Is there a complete gap above band 8 of a square lattice with plane group p4gm?

An atom in the infinite continuum has H = −∇² + V with

V = 6 cos x cos y − 3 (sin 2x sin y − sin x sin 2y).

Lengths are in units of a/2π and energies of (2πħ/a)²/2m, for a square of side a. Reciprocal vectors G = (h, j) have integer entries, and |G|² = h² + j². Bound Δ = min E₉(k) − max E₈(k), over the whole Brillouin zone of the primitive cell.

Bounds are rounded outwards (lower ones down, upper ones up), and squared distances are rounded up. Percentages and bounds on Δ come from the printed numbers, unless marked “before rounding” or “by slope”.

Term by term V ≥ −(6×1 + 3×2) = −12, and subdividing the cell proves V ≥ v = −7.32. Treated as separate oscillators (uncertified), the wells give Δ ≈ 1.6.

well at (in units of π) | per primitive cell | V | curvatures κ | quanta √(2κ) | lowest level
(0.22, 0.78) | 4 | −7.32 | 8.89, 17.1 | 4.22, 5.85 | −2.29

Symmetry and time reversal leave 1/8 of the zone, a triangle with corners Γ = (0, 0), X = (1/2, 0) and M = (1/2, 1/2), where |k|² ≤ 1/2. Plane waves up to a cutoff give upper bounds. On the rest H(k) ≥ d(G) = (|G| − |k|max)² − 7.32. If every d exceeds 2.4, subtracting Σ V|G⟩⟨G|V/(d − 2.4) over them (Schur) gives a lower matrix, whose levels below 2.4 are lower bounds at every k. Where a coarse search puts the edges, the two matrices give:

G² up to | waves | least d | E₈ at (3/10, 1/5) | E₉ at Γ
2 | 9 | (√4 − 0.707)² − 7.32 ≈ −5.6 | ≤ 4.232, no lower bound | ≤ 4.163, no lower bound
5 | 21 | (√8 − 0.707)² − 7.32 ≈ −2.8 | ≤ 2.084, no lower bound | ≤ 2.788, no lower bound
13 | 45 | (√16 − 0.707)² − 7.32 ≈ 3.5 | [0.202, 1.396] | [0.862, 2.145]
29 | 97 | (√32 − 0.707)² − 7.32 ≈ 17.2 | [1.2719, 1.2805] | [2.0634, 2.0663]
53 | 177 | (√58 − 0.707)² − 7.32 ≈ 40.4 | [1.275560, 1.275575] | [2.064717, 2.064722]

With 177 waves, the symmetry points and corners show that Δ ≤ 2.065 − 1.273 = 0.792:

k | levels for V = 0 | lower bands, roughly | E₈ | E₉
Γ | 0, 1 (×4), 2 (×4) | −3.47, −3.43, −2.20, −2.20, 0.36, 0.41, 1.19 | [1.191, 1.192] | [2.064, 2.065]
X | 1/4 (×2), 5/4 (×4), 9/4 (×2), 13/4 (×4) | −3.45, −3.45, −2.20, −2.20, 0.36, 0.36, 1.27 | [1.273, 1.274] | [2.323, 2.324]
M | 1/2 (×4), 5/2 (×8) | −3.45, −3.45, −2.20, −2.20, 0.39, 0.39, 1.18 | [1.182, 1.183] | [2.349, 2.350]

In between, use that H(k) − |k|² is affine in k. Cut the domain into six cells and freeze the eight lowest states of each centre. Their top Ritz value is at least E₈ and convex in k, so the corners prove E₈ ≤ 1.376:

corners | top Ritz value there
Γ, (1/4, 0), (1/8, 1/8) | 1.218, 1.262, 1.246
(1/8, 1/8), (1/4, 0), (1/4, 1/4) | 1.248, 1.264, 1.329
(1/4, 0), X, (1/4, 1/4) | 1.276, 1.376, 1.322
(1/4, 1/4), X, (1/2, 1/4) | 1.321, 1.376, 1.270
(1/4, 1/4), (1/2, 1/4), (3/8, 3/8) | 1.328, 1.257, 1.241
(3/8, 3/8), (1/2, 1/4), M | 1.238, 1.257, 1.208

For E₉, cut the domain afresh, and in each cell add to the lower matrix a large multiple of the projector on the centre's eight lowest states. That has rank eight, so the least eigenvalue μ is still at most E₉. For any point c, μ − |k − c|² is concave in k, so its least value at the corners bounds the whole cell. With rounded entries this gives E₉ ≥ 2.059:

corners | μ there | c | squared distance to c | least difference
Γ, (1/8, 0), (1/16, 1/16) | 2.059, 2.078, 2.072 | Γ | 0, 0.016, 0.008 | 2.059
(1/16, 1/16), (1/8, 0), (1/8, 1/8) | 2.072, 2.078, 2.096 | (0.07, 0.06) | 0.001, 0.007, 0.008 | 2.071
(1/8, 0), (1/4, 0), (1/8, 1/8) | 2.079, 2.128, 2.091 | (0.12, 0.01) | 0.001, 0.017, 0.014 | 2.077
(1/8, 1/8), (1/4, 0), (1/4, 1/4) | 2.093, 2.118, 2.178 | (0.14, 0.11) | 0.001, 0.025, 0.032 | 2.092
(1/4, 0), X, (1/4, 1/4) | 2.124, 2.288, 2.156 | (0.25, 0.06) | 0.004, 0.067, 0.037 | 2.119
(1/4, 1/4), X, M | 2.169, 2.245, 2.276 | (0.32, 0.22) | 0.006, 0.081, 0.111 | 2.163

Conversely, E₈ ≥ 1.275857 at about (0.250, 0.242), found by the bisection below, and E₉ ≤ 2.064722 at Γ, so Δ ≤ 0.788865. The slack is the distance to that, as a share of its size. Now bisect the worst cell repeatedly, each half keeping its parent's bound if that is better. Here the corner values and distances aren't rounded. For comparison, the last column uses only that √(E + 7.32) has slope at most 1 in k, with at least as many cells.

cells | max E₈ ≤ | min E₉ ≥ | Δ ≥ | slack | time | Δ ≥, by slope
1 + 1 | 1.539 | 1.899 | 0.360 | 54% | 26 ms | −3.549
6 + 6 | 1.376 | 2.059 | 0.683 | 13% | 0.2 s | −1.209
24 + 24 | 1.289 | 2.064 | 0.775 | 1.8% | 0.8 s | −0.144
100 + 24 | 1.27653 | 2.06471 | 0.78818 | 0.087% | 1.6 s | 0.387
400 + 24 | 1.275873 | 2.064717 | 0.788844 | 0.0027% | 4.4 s | 0.629

So 0.788844 ≤ Δ ≤ 0.788865, and the gap is complete. Before rounding, the cutoff's uncertainty in the two levels behind the upper bound makes up 90% of this interval. Discarding the cells whose bounds rule them out puts the maximum within 0.030 of (0.25, 0.242) and the minimum within 0.004 of Γ, up to symmetry, so the gap is indirect. The oscillator estimate is about 2.0 times the gap.

The same proof at other depths gives:

V scaled by | max E₈ | min E₉ | Δ
0.25 | [2.737, 2.738] | [1.978, 1.979] | [−0.760, −0.758]
0.5 | [2.444, 2.445] | [2.093, 2.094] | [−0.352, −0.350]
0.75 | [1.839, 1.842] | [2.231, 2.232] | [0.389, 0.393]
1 | [1.275857, 1.275873] | [2.064717, 2.064722] | [0.788844, 0.788865]

The gap opens between 0.5 and 0.75 times this depth.